Weighted clusters for the spin-1/2 Heisenberg model on a bond-depleted square lattice, J = (1, 1, 1, 1)

Spins 1/2 sit on an infinite square lattice with 1/5 of its bonds removed. Its 2D cell has five sites (A, B1, B2, C1, C2), and B1(−1,0) is B1 shifted by (−1,0) cells. Each cell's eight bonds form four symmetry classes:
class 1, J₁ = 1: A–B1, A–B2 (making three-site paths)
class 2, J₂ = 1: A–B1(−1,0), A–B2(−1,0) (making three-site paths)
class 3, J₃ = 1: B1–C1, B2–C2(0,−1) (making dimers)
class 4, J₄ = 1: C1–C2, C1–C2(−1,0) (making chains)
H = Σ J Sᵢ·Sⱼ counts each bond once, with ħ = 1. Bound the ground-state energy per site, e.

Bounds are rounded outwards (lower ones down, upper ones up). Unless stated otherwise, gaps and percentages come from the printed numbers.

Let c₁, c₂, c₃, c₄ be the means of ⟨S·S⟩ over each class. Then e = 0.4 c₁ + 0.4 c₂ + 0.4 c₃ + 0.4 c₄. Adding angular momenta shows c₁ + c₂ + c₃ ≥ −5/4 on a three-arm star (B1, A, C1, A(1,0)), c₃ + 2c₄ ≥ −5/4 on a three-arm star (C1, B1, C2, C2(−1,0)) and 2c₁ + 2c₂ ≥ −3/2 on a four-arm star (A, B1, B2, B1(−1,0), B2(−1,0)). Multiplying by 0.2, 0.2 and 0.1 and summing gives e ≥ −0.6500.

Any state bounds e from above. These repeat a unit along the given cell vectors, perhaps with commuting or disjoint gates on top, so that interval arithmetic can evaluate them on the infinite lattice.
optimized unit | repeated by | e ≤
ten unentangled spins | (1,0) (1,−2) | −0.4 + 10⁻⁶
ten spins with 16 commuting gates exp(−iθSᶻSᶻ), one a bond, in local axes | (1,0) (1,−2) | −0.5417
two 10-site clusters | (2,0) (1,−2) | −0.5173
two 10-site clusters joined by three 4-site and two 3-site gates | (2,0) (0,2) | −0.5599

For Anderson's cluster bound, spread one cell's total couplings, 2 for c₁, 2 for c₂, 2 for c₃ and 2 for c₄, over the matching terms in a cluster, to make an operator W. Averaged over its symmetry copies, ⟨W⟩ = 5e in the ground state, so e ≥ λ/5 for its lowest eigenvalue λ. The weights can be tuned, and other terms added with weights that cancel over equivalent places, since neither changes that average. These are five of 46 clusters tried with tuned weights, each the best trade-off of bound and simplicity in its size range, except V, picked as a weaker contrast:
I, a class-3 bond with its four neighbours and one further site: B1, C1, A, C2, A(1,0), C2(−1,0), B2
II, B1 with its three neighbours and five further sites: B1, A, A(1,0), C1, B2, B1(−1,0), C2, B2(−1,0), C2(−1,0)
III, B1 with its three neighbours and seven further sites: B1, A, A(1,0), C1, B2, B1(−1,0), B1(1,0), C2, B2(−1,0), B2(1,0), C2(−1,0)
IV, B1 with its three neighbours and nine further sites: B1, A, A(1,0), C1, B2, B1(−1,0), B1(1,0), C2, B2(−1,0), B2(1,0), C2(−1,0), C1(1,0), C1(−1,0)
V, a square with its six neighbours and three further sites: A, B1, A(1,0), B2, B1(1,0), B2(1,0), A(2,0), B1(−1,0), B2(−1,0), C1, C2(0,−1), C2, C1(1,−1)

The table has certified lower bounds on e, with the number of free weights in brackets. The gap is from a row's best bound to the best trial state's energy, relative to that energy's magnitude, 0.5599.
cluster | sites | bonds by class | equal weights | tuned weights | added pair terms | added four-site terms | gap | seconds
I | 7 | 2+2+1+2 | −0.6791 | −0.6605 (3) | −0.6605 (4) | −0.6605 (5) | 18% | <0.1
II | 9 | 2+4+1+2 | −0.6329 | −0.6183 (5) | −0.6081 (12) | −0.6074 (35) | 8.5% | 0.3
III | 11 | 4+4+1+2 | −0.6288 | −0.6092 (7) | −0.5995 (24) | not run | 7.1% | 0.6
IV | 13 | 4+4+3+4 | −0.6336 | −0.6057 (11) | −0.5920 (39) | not run | 5.7% | 6
V | 13 | 4+6+2+2 | −0.6880 | −0.6625 (3) | −0.6585 (9) | not run | 18% | 1
On IV, tuned weights close 38% of the gap from −0.6336 and added pair terms 19%. The 11 sites of III beat the 13 of V by 0.059.

Number the sites of IV from 1 to 13. Each row's terms share its weight evenly.
for | terms | equal weight | mean in a ground state of that W | tuned weight
c₁ | 1–2 | 0.5 | −0.305 | 0.98
c₁ | 2–5 | 0.5 | −0.372 | 0.32
c₁ | 3–7 | 0.5 | −0.271 | 0.37
c₁ | 3–10 | 0.5 | −0.432 | 0.33
c₂ | 1–3 | 0.5 | −0.305 | 0.98
c₂ | 2–6 | 0.5 | −0.271 | 0.37
c₂ | 2–9 | 0.5 | −0.432 | 0.33
c₂ | 3–5 | 0.5 | −0.372 | 0.32
c₃ | 1–4 | 2/3 | −0.424 | 1.81
c₃ | 6–13 | 2/3 | −0.562 | 0.1
c₃ | 7–12 | 2/3 | −0.562 | 0.09
c₄ | 4–8 | 0.5 | −0.368 | 0.89
c₄ | 4–11 | 0.5 | −0.368 | 0.89
c₄ | 8–12 | 0.5 | −0.385 | 0.11
c₄ | 11–13 | 0.5 | −0.385 | 0.11
Equal weights let c₂ be −0.432 on 2–9 but −0.271 on the equivalent 2–6. Tuning gives these two terms the weights 0.33 and 0.37, and both means become −0.346 in a mixture of the tuned W's lowest states. For total Sᶻ = 1/2, 3/2, 5/2, 7/2, 9/2, W's lowest levels are −3.0284, −3.0284, −2.9264, −2.7905, −1.9858, and no other sector goes below the least of them. With these rounded weights, interval Cholesky factorization proves W ≥ −3.0284, so e ≥ −0.6057.

That optimum still tells apart operators that the lattice makes equivalent. Added terms equalize the sets (a), (b) and (c) in turn, each the best of up to four tried, using eight of the 28 further free weights.
set | added terms | mean just before its turn | weight
(a) | S·S on 1–6 | 0.171 | −0.13
(a) | S·S on 1–7 | 0.171 | −0.15
(a) | S·S on 5–9 | 0.237 | 0.14
(a) | S·S on 5–10 | 0.237 | 0.14
(b) | S·S on 4–12 | 0.187 | −0.29
(b) | S·S on 4–13 | 0.187 | −0.28
(b) | S·S on 8–11 | 0.239 | 0.57
(c) | S·S on 1–9 | 0.176 | −0.13
(c) | S·S on 1–10 | 0.176 | −0.13
(c) | S·S on 5–6 | 0.223 | 0.13
(c) | S·S on 5–7 | 0.223 | 0.13
The 15 earlier weights are now 0.97, 0.35, 0.35, 0.33, 0.96, 0.36, 0.34, 0.34, 1.83, 0.09, 0.08, 0.97, 0.97, 0.03, 0.03. With this rounding, W ≥ −2.9769, so e ≥ −0.5954, a gain of 0.0103. With unrounded weights, the three steps bring 38%, 49% and 13% of the gain. The table's −0.5920 comes from a separate certificate, with all 39 free weights tuned to seven decimals.

The best lower bound is the table's entry for IV with added pair terms, whose certificate isn't printed. So −0.5920 ≤ e ≤ −0.5599, which is 0.1599 to 0.1920 below the unentangled state's −0.4. Quantum Monte Carlo on 880 sites at temperature 1/40 gives an uncertified −0.5679 ± 0.0001, 75% of the way from the lower bound to the upper.
uncertified mean | optimum of cluster IV | best trial state | difference × coefficient in e
c₁ | −0.3426 | −0.3366 | 0.0024
c₂ | −0.3426 | −0.3360 | 0.0026
c₃ | −0.4331 | −0.3748 | 0.0233
c₄ | −0.3616 | −0.3524 | 0.0037
The last column adds up to 0.0320, which differs from cluster IV's gap of 0.0321 owing to rounding.

Retuning cluster IV, without added terms, at other values of J₃ gives these bounds, beside its uncertified means:
J₃ | e ≥ | c₁ | c₂ | c₃ | c₄
0.25 | −0.4989 | −0.37 | −0.37 | −0.23 | −0.46
0.5 | −0.5271 | −0.36 | −0.36 | −0.33 | −0.43
0.75 | −0.5634 | −0.35 | −0.35 | −0.40 | −0.40
1.25 | −0.6526 | −0.34 | −0.34 | −0.49 | −0.35
1.5 | −0.7030 | −0.32 | −0.32 | −0.52 | −0.33
2 | −0.8121 | −0.30 | −0.30 | −0.57 | −0.29
Used as a trial state at another J₃, the original ground state has energy e + (0.4 c₃)(J₃ − 1), which can't be below that row's bound. Since e ≤ −0.5599, J₃ = 2 gives c₃ ≥ (−0.8121 + 0.5599)/0.4 ≥ −0.631 and J₃ = 0.25 gives c₃ ≤ (−0.4989 + 0.5599)/(−0.3) ≤ −0.203.